Choosing moments to bound the energy of a C₂₀H₁₄ hydrocarbon with four hexagons in the Hubbard model

The molecule is C₂₀H₁₄, with the SMILES C=Cc1ccc2ccc3ccc(C=C)c4ccc1c2c34. Its 20 carbons, numbered in that order, have one π orbital each, and the 23 bonds are 1–2–…–14, 15–16–17–18–19–20, 3–18, 6–19, 9–20, 12–15 and 15–20. The Hamiltonian is H = −t Σ hᵢⱼ + U Σ nᵢ↑nᵢ↓, where hᵢⱼ = Σσ (c†ᵢσ cⱼσ + h.c.) hops along a bond. Here t = 1 and U = 2, so energies are in units of t.

E₀ is the lowest energy of this finite lattice model with 20 π electrons. Which of nine families of constraints raise a lower bound on it most cheaply?

Bounds are rounded outwards (lower ones down, upper ones up). Unless stated otherwise, gaps and percentages come from the printed numbers.

The Hückel levels are ±2.567, ±2.142, ±1.874, ±1.573, ±1.473, ±1 (three times), ±0.739 and ±0.340, so 20 free electrons close a shell below a gap of 0.680, at a total of −27.42. With the interaction, the best determinant found, which breaks spin symmetry with |n↑ − n↓| up to 0.37, gives E₀ ≤ −17.432, and a matrix-product state of bond dimension 200 gives E₀ ≤ −18.755. Their difference, 1.323, serves as the correlation energy.

A ground state makes the matrix ⟨A†B⟩ positive semidefinite for A, B in any list of operators, and has ⟨A†(Σnᵢ − 20)⟩ = 0, so the least ⟨H⟩ under these conditions is a lower bound. The first list has 1, cᵢσ, nᵢ, nᵢ↑nᵢ↓, cᵢ↑cᵢ↓, the spins Sᵢ and their adjoints. Averaging over spin rotations, particle–hole conjugation and the twofold symmetry of H leaves 465 unknown moments, and the bound is −27.418, which up to rounding is no better than dropping the interaction. No state has the optimal moments found. They make atom 2 empty, single and double with probabilities p₀ = 0.000, p₁ = 1.000 and p₂ = 0.000, for which Cauchy–Schwarz limits √(⟨h₁₂⟩² + ⟨h₂₃⟩²) to √(8p₁)(√p₀ + √p₂) = 0.00, yet they have √(1.784² + 0.869²) = 1.98.

At atom 3 the equations of motion are
  [c₃↑, H] = −c₂↑ − c₄↑ − c₁₈↑ + 2n₃↓c₃↑,
  [n₃↓c₃↑, H] = 2n₃↓c₃↑ − (n₃↓c₂↑ − S⁻₃c₂↓ + c†₂↓c₃↑c₃↓) − (n₃↓c₄↑ − S⁻₃c₄↓ + c†₄↓c₃↑c₃↓) − (n₃↓c₁₈↑ − S⁻₃c₁₈↓ + c†₁₈↓c₃↑c₃↓).
They suggest some of these nine candidates, each taken together with adjoints, spin-rotated images and i ↔ j:
- Hubbard operators: nᵢ↓cᵢ↑ on the 20 atoms
- hops: Σσ c†ᵢσ cⱼσ on the 23 bonds
- triplet pairs: cᵢ↑cⱼ↑ on the 23 bonds
- spin-dressed electrons: Sᶻᵢcⱼ↑ + S⁻ᵢcⱼ↓ on the 23 bonds
- charge-dressed electrons: nᵢcⱼ↑ on the 23 bonds
- spin twists: Sᵢ×Sⱼ on the 23 bonds
- two-site density matrices: ρ ⪰ 0 on the 23 bonds
- three-site density matrices: ρ ⪰ 0 on the 34 connected triples
- stationarity conditions: ⟨[H, A†B]⟩ = 0, true of any eigenstate, for A and B of the form cᵢ↑ or nᵢ↓cᵢ↑

Each round tries every candidate left. The table gives the share of the remaining gap that it closes, and in brackets the moments that it adds. Of those that close at least 2% and a third of the round's largest share, the best per added moment is kept. A row ends when its family is kept. We stop after six rounds. Figures for sets whose bounds aren't printed use unrounded values.

candidate | round 1 | round 2 | round 3 | round 4 | round 5 | round 6
Hubbard operators | 90% (145) | 85% (132)
hops | 40% (473) | 22% (473) | 0% (473) | 0% (473) | 0.4% (405) | 0.2% (405)
triplet pairs | 0% (133) | 0% (133) | 0% (133) | 0% (133) | 0% (116) | 0% (116)
spin-dressed electrons | 0% (466) | 40% (453) | 51% (660)
charge-dressed electrons | 56% (466) | 36% (453) | 20% (660) | 6% (1098) | 10% (1013) | 9% (1013)
spin twists | 0% (133) | 15% (133) | 0% (133) | 2% (133) | 0% (116) | 0% (116)
two-site density matrices | 32% (13)
three-site density matrices | 63% (625) | 46% (612) | 14% (578) | 9% (493)
stationarity conditions | 0% (190) | 0% (190) | 0.1% (139) | 1% (139) | 4% (122)

round | added | moments | largest block | seconds for the kept set | E₀ ≥ | gap/correlation energy
1 | two-site density matrices | 478 | 11 | 0.5 | −24.682 | 448%
2 | Hubbard operators | 610 | 20 | 0.6 | −19.625 | 66%
3 | spin-dressed electrons | 1270 | 43 | 2.0 | −19.180 | 32%
4 | three-site density matrices | 1763 | 43 | 6.3 | −19.140 | 29%
5 | stationarity conditions | 1885 | 43 | 8.8 | −19.126 | 28%
6 | charge-dressed electrons | 2898 | 66 | 28 | −19.094 | 26%

The spin-dressed electrons work together with the two-site density matrices: they raise the bound by under 0.001 in round 1, but by 2.392 in round 2. Once the Hubbard operators are in, the gain from three-site density matrices falls from 2.730 to 0.122. Leaving one family out of the final set multiplies its gap by 1.00 (two-site density matrices), 3.2 (Hubbard operators), 1.72 (spin-dressed electrons), 1.17 (three-site density matrices), 1.03 (stationarity conditions) and 1.09 (charge-dressed electrons).

Here are some uncertified moments of the optima found, beside the symmetry-averaged trial state's. Spin correlations are left out where the energy needn't fix them yet.

moment | round 1 | round 2 | round 6 | trial state
⟨n₁↑n₁↓⟩ | 0.091 | 0.115 | 0.136 | 0.144
⟨n₂↑n₂↓⟩ | 0.091 | 0.153 | 0.163 | 0.165
⟨n₃↑n₃↓⟩ | 0.050 | 0.154 | 0.177 | 0.193
⟨n₄↑n₄↓⟩ | 0.058 | 0.149 | 0.169 | 0.182
⟨n₅↑n₅↓⟩ | 0.058 | 0.142 | 0.164 | 0.180
⟨n₆↑n₆↓⟩ | 0.048 | 0.164 | 0.184 | 0.197
⟨n₇↑n₇↓⟩ | 0.066 | 0.144 | 0.165 | 0.176
⟨h₁₂⟩ | 1.543 | 1.553 | 1.608 | 1.644
⟨h₂₃⟩ | 1.154 | 0.918 | 0.832 | 0.794
⟨h₃₄⟩ | 1.189 | 1.103 | 1.138 | 1.166
⟨h₃,₁₈⟩ | 0.956 | 0.958 | 1.016 | 1.048
⟨h₄₅⟩ | 1.279 | 1.297 | 1.302 | 1.304
⟨h₅₆⟩ | 1.166 | 1.055 | 1.089 | 1.121
⟨h₆₇⟩ | 1.158 | 1.029 | 0.998 | 0.935
⟨S₁·S₂⟩ | – | – | −0.439 | −0.447
⟨S₂·S₃⟩ | – | – | −0.120 | −0.093
⟨S₃·S₄⟩ | – | – | −0.213 | −0.200
⟨S₃·S₁₈⟩ | – | – | −0.165 | −0.156
⟨S₄·S₅⟩ | – | – | −0.277 | −0.256
⟨S₅·S₆⟩ | – | – | −0.195 | −0.183

With the multipliers checked in interval arithmetic, the families kept give −19.094 ≤ E₀ ≤ −18.755. For other values of U, here is the bracket with the first list and Hubbard operators, and the share of it that one more family closes.

U | 1 | 4 | 8 | 16
E₀ ≤ | −22.653 | −12.834 | −7.241 | −3.761
E₀ ≥ | −23.017 | −14.861 | −9.648 | −5.441
hops | 0% | 0% | 0% | 0%
triplet pairs | 0% | 0% | 0% | 0%
spin-dressed electrons | 36% | 48% | 50% | 53%
charge-dressed electrons | 16% | 18% | 18% | 16%
spin twists | 0% | 0% | 0% | 0%
two-site density matrices | 0% | 0% | 0% | 0%
three-site density matrices | 7% | 18% | 24% | 31%
stationarity conditions | 0% | 0% | 0% | 0%